Freezing one spin at a time: a lower bound for a C₁₄H₁₄ dication with one hexagon in the Hubbard model

The neutral parent is C₁₄H₁₄, with the SMILES [CH2]C(=C)C=C1C=C([CH2])C(=C)C(C=C)=C1. Its 14 carbons, numbered in that order, have one π orbital each, and the 14 bonds are 1–2–3, 4–5–6–7–8, 9–10, 11–12–13, 2–4, 5–14, 7–9, 9–11 and 11–14. The Hamiltonian is H = −t Σ hᵢⱼ + U Σ nᵢ↑nᵢ↓, where hᵢⱼ = Σσ (c†ᵢσ cⱼσ + h.c.) hops along a bond. Here t = 1 and U = 3, so energies are in units of t.

We bound E₀, the lowest energy of this finite lattice model with 12 π electrons, from below using only 14×14 matrices.

Bounds are rounded outwards (lower ones down, upper ones up), unless marked “about”. Gaps and percentages come from the printed numbers.

The Hückel levels are ±2.347, ±1.879, ±1.532, ±1.333, ±0.845, ±0.347 and 0 (twice), so 12 free electrons close a shell below a gap of 0.347. Minimizing the one-body part and the interaction separately gives about −16.57. From above, the best determinant found, which breaks spin symmetry with |n↑ − n↓| up to 0.81, gives −9.491 and a matrix-product state of bond dimension 200 gives E₀ ≤ −10.866, a correlation energy of 1.375.

Every multiplet has a state with six electrons of each spin. Write H = H↑ + H↓, where H↑ has the up spins' one-body terms and half of the interaction. The down electrons don't move in H↑ (a Falicov–Kimball model), so its minimum is found by freezing them on six atoms, raising those by 1.5, and filling the lowest six levels. H↓ has the same minimum. There are 3,003 patterns, in 2,211 symmetry classes, and all were bounded in interval arithmetic in 0.2 s. These are the lowest eight and the highest two. A bond is cut if just one of its ends holds a frozen electron.

frozen on | equivalent patterns | bonds cut | moving electrons there | energy ≥
{1, 3, 4, 6, 8, 14} | 1 | 9 | 0.90 | −6.2580
{1, 3, 4, 6, 8, 13} | 1 | 8 | 0.91 | −6.1984
{1, 3, 4, 6, 8, 12} | 1 | 9 | 0.93 | −6.1947
{1, 3, 4, 6, 8, 9} | 1 | 10 | 0.96 | −6.1768
{1, 3, 4, 8, 12, 14} | 1 | 9 | 0.92 | −6.1686
{1, 3, 4, 10, 11, 13} | 1 | 9 | 0.89 | −6.1604
{1, 3, 4, 8, 9, 14} | 1 | 10 | 0.95 | −6.1426
{1, 3, 4, 6, 10, 13} | 1 | 8 | 0.92 | −6.1339
{2, 5, 7, 9, 11, 14} | 1 | 9 | not unique | −4.8533
{2, 5, 7, 9, 11, 12} | 1 | 11 | 1.63 | −4.8415

With {1, 3, 4, 6, 8, 14} frozen, the filled levels are −2.102, −1.375, −1.299, −0.869, −0.531 and −0.083, and the next is 1.041. Before rounding, the filled levels add up to the table's first energy, so E₀ ≥ 2×(−6.2580) = −12.5160. That closes 71% of the distance from −16.57 to the upper bound and leaves 120% of the correlation energy.

Nothing yet makes the frozen and the moving electrons share one density, as the two spins do at Sᶻ = 0 in any multiplet. Adding Σ wᵢ(nᵢ↑ − nᵢ↓) to H↑ and subtracting it from H↓ leaves H unchanged, and keeps the halves mirror images. A moving electron now pays wᵢ and a frozen one −wᵢ. The table gives mean densities per spin and atom for the pattern above, each rounded on its own, and tuned values of w, with w₁ = 0.

equivalent atoms | frozen | moving | trial state | w
1, 3 | 1 | 0.11 | 0.46 | 0
2 | 0 | 0.71 | 0.45 | 0.22
4 | 1 | 0.17 | 0.37 | 0.05
5 | 0 | 0.71 | 0.44 | 0.2
6 | 1 | 0.19 | 0.37 | 0.09
7 | 0 | 0.69 | 0.43 | 0.21
8 | 1 | 0.12 | 0.39 | 0.02
9 | 0 | 0.48 | 0.45 | 0.21
10 | 0 | 0.71 | 0.42 | 0.05
11 | 0 | 0.67 | 0.42 | 0.19
12 | 0 | 0.49 | 0.46 | 0.17
13 | 0 | 0.63 | 0.45 | 0.09
14 | 1 | 0.20 | 0.42 | 0.12

lowest patterns now | bonds cut | filled levels' sum ≥ | Σw over the pattern | energy ≥
{1, 5, 7, 8, 10, 11} | 10 | −5.0717 | 0.67 | −5.7417
{1, 2, 5, 8, 10, 11} | 10 | −5.0585 | 0.68 | −5.7385
{1, 7, 9, 12, 13, 14} | 8 | −4.9372 | 0.8 | −5.7372
{2, 4, 6, 11, 13, 14} | 9 | −4.9767 | 0.76 | −5.7367
{4, 6, 9, 11, 13, 14} | 9 | −4.9863 | 0.75 | −5.7363
{4, 6, 7, 11, 13, 14} | 9 | −4.9862 | 0.75 | −5.7362

So E₀ ≥ 2×(−5.7417) = −11.4834, and the gap shrinks by 63%, to 45% of the correlation energy. For other U and electron numbers N the same steps give:

U | N | a lowest pattern at w = 0 | bonds cut | E₀ ≥ | with tuned w | E₀ ≤ (determinant)
−4 | 12 | {2, 5, 7, 10, 11, 13} | 14 | −33.089 | −32.627 | −30.440
0.5 | 12 | {1, 3, 4, 6, 8, 14} | 9 | −15.639 | −15.319 | −15.212
2 | 12 | {1, 3, 4, 6, 8, 14} | 9 | −13.534 | −12.641 | −11.457
4 | 12 | {1, 3, 4, 6, 8, 14} | 9 | −11.706 | −10.602 | −8.076
8 | 12 | {1, 3, 4, 6, 8, 14} | 9 | −9.708 | −8.706 | −5.502
16 | 12 | {1, 3, 7, 8, 10, 13} | 6 | −8.383 | −7.685 | −4.447
3 | 10 | {1, 3, 4, 8, 10} | 6 | −13.735 | −12.144 | −10.488
3 | 14 | {1, 3, 5, 7, 10, 11, 13} | 13 | −10.111 | −10.111 | −8.069